Sturmian bounds for Be₂LiH₃¹³⁺ as a piece of the triangular lattice

Nuclei 1–6, of charges 4, 1, 1, 1, 3, 4, are fixed in the xy plane at (0,1), (2,1), (3,0), (3,2), (4,3) and (6,3), with x in units of 0.25 and y in units of 0.25√3. An electron in ℝ³, at distances r₁, …, r₆ from them, has H = −½Δ − 4/r₁ − 1/r₂ − 1/r₃ − 1/r₄ − 3/r₅ − 4/r₆ in atomic units. We enclose its ground energy E.

Bounds are rounded outwards (lower ones down, upper ones up), and the ratios Mv/v up for E's lower bound and down for its upper one. Gaps and percentages of −E come from the printed bounds.

The point group is Cs, and no two sites are equivalent. The table gives the distances Rᵢⱼ, the potential of the other charges Zⱼ, and ⟨H⟩ (rounded up) in each nucleus's own 1s orbital. Distances, overlaps and matrices are shown rounded, but used unrounded.
site | to 1 | to 2 | to 3 | to 4 | to 5 | to 6 | Σ Zⱼ/Rᵢⱼ | 1s energy
1 | 0 | 0.5 | 0.866 | 0.866 | 1.32 | 1.73 | 8.89 | −16.7
2 | 0.5 | 0 | 0.5 | 0.5 | 1 | 1.32 | 18.0 | −10.5
3 | 0.866 | 0.5 | 0 | 0.866 | 1.32 | 1.5 | 12.7 | −9.49
4 | 0.866 | 0.5 | 0.866 | 0 | 0.5 | 0.866 | 18.4 | −11.0
5 | 1.32 | 1 | 1.32 | 0.5 | 0 | 0.5 | 14.8 | −18.0
6 | 1.73 | 1.32 | 1.5 | 0.866 | 0.5 | 0 | 10.9 | −18.5
Site 6 gives E ≤ −18.5, and merging all 14 units of charge gives E ≥ −98.

In the inner product of −½Δ + k²/2, k/rᵢ = Σₙ Pᵢₙ/n, where Pᵢₙ projects on the n² Sturmians of shell n about site i (hydrogen orbitals, all with exponent k). So H ≥ −k²/2 exactly when K = Σ ZᵢPᵢₙ/n is at most k (Birman–Schwinger). Past shell N, replacing 1/n by 1/(N+1) raises K and gives a lower bound on E, while replacing it by 0 gives an upper bound. As Σₙ Pᵢₙ = 1, either leaves a finite matrix.

For N = 1, K ≤ 7 + ½Σ ZᵢPᵢ₁, and that sum's nonzero eigenvalues are those of Mᵢⱼ = S(Rᵢⱼ)Zⱼ, with the overlap S(R) = (1+kR)e^(−kR). For a positive v, the top one lies between the least and greatest (Mv)ᵢ/vᵢ (Collatz–Wielandt). At k = 9.1, S(0.5) = 0.059, S(0.866) = 0.0034, S(1) = 0.0011 and the rest are under 0.0005. Here are M and a v:
M | 1 | 2 | 3 | 4 | 5 | 6 | v | Mv/v
1 | 4 | 0.059 | 0.003 | 0.003 | <0.001 | <0.001 | 1 | 4.066
2 | 0.235 | 1 | 0.059 | 0.059 | 0.003 | <0.001 | 1 | 1.356
3 | 0.013 | 0.059 | 1 | 0.003 | <0.001 | <0.001 | 1 | 1.076
4 | 0.013 | 0.059 | 0.003 | 1 | 0.176 | 0.013 | 1 | 1.265
5 | <0.001 | 0.001 | <0.001 | 0.059 | 3 | 0.235 | 1 | 3.295
6 | <0.001 | <0.001 | <0.001 | 0.003 | 0.176 | 4 | 1 | 4.180
So K ≤ 7 + 4.180/2 ≤ 9.1, and E ≥ −41.405.
For the upper bound, K ≥ Σ ZᵢPᵢ₁. At k = 4.7, S(0.5) = 0.319, S(0.866) = 0.087, S(1) = 0.052, S(1.32) = 0.014, S(1.5) = 0.0070 and S(1.73) = 0.0027. Here are M and a v:
M | 1 | 2 | 3 | 4 | 5 | 6 | v | Mv/v
1 | 4 | 0.319 | 0.087 | 0.087 | 0.043 | 0.011 | 0 | –
2 | 1.278 | 1 | 0.319 | 0.319 | 0.156 | 0.058 | 0 | –
3 | 0.346 | 0.319 | 1 | 0.087 | 0.043 | 0.028 | 0 | –
4 | 0.346 | 0.319 | 0.087 | 1 | 0.958 | 0.346 | 1 | 5.260
5 | 0.058 | 0.052 | 0.014 | 0.319 | 3 | 1.278 | 3 | 4.810
6 | 0.011 | 0.014 | 0.007 | 0.087 | 0.958 | 4 | 4 | 4.740
So K reaches 4.740 ≥ 4.7, and E ≤ −11.045.

More shells, with k tuned, give these bounds in interval arithmetic. Only functions invariant under Cs are needed, as the ground state is positive.
N | functions | tail 14/(N+1) | lower | upper | gap/(−E) | time
1 | 6 | 7 | −40.7 | −11.3 | 146% | 60 ms
2 | 24 | 14/3 | −28.2 | −14.4 | 69% | 40 ms
3 | 60 | 7/2 | −24.1 | −16.0 | 40% | 50 ms
4 | 120 | 14/5 | −22.2 | −17.3 | 24% | 80 ms
6 | 336 | 2 | −20.9 | −19.1 | 8.9% | 0.2 s
8 | 720 | 14/9 | −20.51 | −19.87 | 3.2% | 1.1 s
11 | 1716 | 7/6 | −20.38 | −20.13 | 1.2% | 5.4 s
From N = 6 to 11 the gap falls like N^−3.3. The upper bound passes site 6's −18.5 by N = 6. An uncertified Ritz calculation in 339 Gaussians gives −20.29.

A cut only misprices the weight beyond it. Here, uncertified, are the N = 11 trial state's weights ⟨Pᵢₙ⟩ in percent, the Gaussians' ⟨1/rᵢ⟩ = −∂E/∂Zᵢ, and the same derivative of the N = 2 lower bound.
site | n=1 | 2 | 3 | 4 | 5 | 6 | 7 | 8 | n>8 | ⟨1/rᵢ⟩ | at N=2
1 | 0.3 | 0.5 | 2.0 | 7.0 | 16.7 | 23.8 | 18.7 | 9.7 | 21.3 | 0.694 | 2.26
2 | 0.7 | 2.9 | 9.9 | 22.9 | 27.1 | 15.8 | 6.8 | 4.2 | 9.7 | 0.930 | 2.26
3 | 0.1 | 0.6 | 3.2 | 10.7 | 22.7 | 25.9 | 14.0 | 6.9 | 15.9 | 0.746 | 2.26
4 | 7.3 | 23.2 | 34.4 | 19.6 | 6.5 | 2.7 | 1.6 | 0.9 | 3.8 | 1.63 | 2.31
5 | 45.9 | 33.8 | 13.0 | 3.1 | 1.4 | 0.8 | 0.4 | 0.3 | 1.3 | 3.00 | 3.20
6 | 53.4 | 28.3 | 13.2 | 2.9 | 0.8 | 0.5 | 0.3 | 0.1 | 0.5 | 3.33 | 6.35
So ⟨−½Δ⟩ ≈ −20.29 + 4×0.694 + 0.930 + 0.746 + 1.63 + 3×3.00 + 4×3.33 ≈ 8.1. Cutting only some sites from 8 shells to 2 drops the lower bound from −20.51 to −24.30 for {1} (19% of −E), −21.49 for {6} (4.9%), −21.30 for {3} (3.9%), −21.16 for {2} (3.2%), −20.80 for {5} (1.4%) and −20.78 for {4} (1.3%).

Taking one nucleus away, with the others fixed, releases its repulsion less the rise in E:
removed | N | new E | repulsion lost | net energy released
1 | 10 | [−17.66, −17.53] | [35.54, 35.55] | [32.69, 33.08]
2 | 10 | [−19.49, −19.18] | [18.02, 18.03] | [16.82, 17.39]
3 | 10 | [−19.65, −19.36] | [12.70, 12.71] | [11.68, 12.23]
4 | 10 | [−18.87, −18.51] | [18.39, 18.40] | [16.52, 17.14]
5 | 10 | [−15.02, −14.69] | [44.33, 44.34] | [38.64, 39.23]
6 | 10 | [−14.97, −14.79] | [43.54, 43.55] | [37.95, 38.39]
Losing nucleus 5 provably releases most among these.